Two electrons in an elliptic quantum dot

Two electrons in a trap with frequencies 1 and 1.2 have the relative Hamiltonian H = p² + ¼[x² + 1.44y²] + λ/r on ℝ², in oscillator units, with λ = 4. E₁ ≤ E₂ ≤ … are its triplet levels that are odd in x and even in y.

Bounds, including ρ, are rounded outwards (lower ones down, upper ones up). Gaps come from the printed numbers.

At λ = 0, the levels (i + ½) + 1.2(j + ½), with i odd and j even, begin with 2.1 at (1, 0), 4.1 at (3, 0), 4.5 at (1, 2), 6.1 at (5, 0), 6.5 at (3, 2) and 6.9 at (1, 4). The tangent 4/r ≥ 6/2.39 − 2r²/2.39³ takes 0.5860 off each squared trap frequency, leaving modes 0.6434 and 0.9241. So E₁ ≥ 3.937 from 2.5105 + 1.5 × 0.6434 + 0.5 × 0.9241 and E₂ ≥ 5.224 from 2.5105 + 3.5 × 0.6434 + 0.5 × 0.9241.

Trial functions are rᵏ cos lθ exp(−0.275r²), with θ the angle from the x axis and |l| ≤ k ≤ D. H sends rᵏ to (l² − k²)rᵏ⁻² + λrᵏ⁻¹ + (1.1k + 1.1)rᵏ + (0.0575 − 0.11 cos²θ)rᵏ⁺², and between l = 1, 3 and 5, cos²θ has diagonal 3/4, 1/2, 1/2 and couplings 1/4 and 1/4.

Levels rise with λ, and if Eₙ₊₁ ≥ ρ, a state with mean η < ρ and variance σ² proves Eₙ ≥ η − σ²/(ρ − η). So start from E₆ ≥ 6.9, and raise λ while the Ritz value of E₅ (D = 28) stays under that.
λ | Ritz values just below η | η − σ²/(ρ − η) | from here on
0.9 | 2.65, 4.55, 4.91, 6.50 | 6.8391 − (2.0×10⁻²⁵)/(6.9 − 6.8391) | E₅ ≥ 6.839
1.6 | 3.05, 4.87, 5.22 | 6.7841 − (7.1×10⁻²⁶)/(6.839 − 6.7841) | E₄ ≥ 6.784

At λ = 4, take ρ = 6.784. On the lowest three Ritz vectors, each negative eigenvalue μ of H − ρ against (H − ρ)² gives one of Lehmann's lower bounds ρ + 1/μ, from E₃ down. E₁'s gap is relative to its Coulomb shift 2.17.
D | functions | E₃ | E₂ | E₁ | σ² for E₁ | gap | time
4 | 6 | [6.07, 6.32] | [5.75, 5.92] | [4.26798, 4.26893] | 0.0021 | 0.044% | 6 ms
6 | 12 | [6.2876, 6.2914] | [5.8704, 5.8735] | [4.2685111, 4.2685175] | 1.6×10⁻⁵ | 0.00029% | 10 ms
8 | 20 | [6.291037, 6.291064] | [5.872847, 5.872883] | [4.268514998, 4.268515037] | 9.5×10⁻⁸ | 1.8×10⁻⁶% | 10 ms
For E₁ alone, ρ = 5.224 would have served too. E₁'s trial state has weights 0.9873, 0.0126 in l = 1, 3, and under 0.0001 in each other l.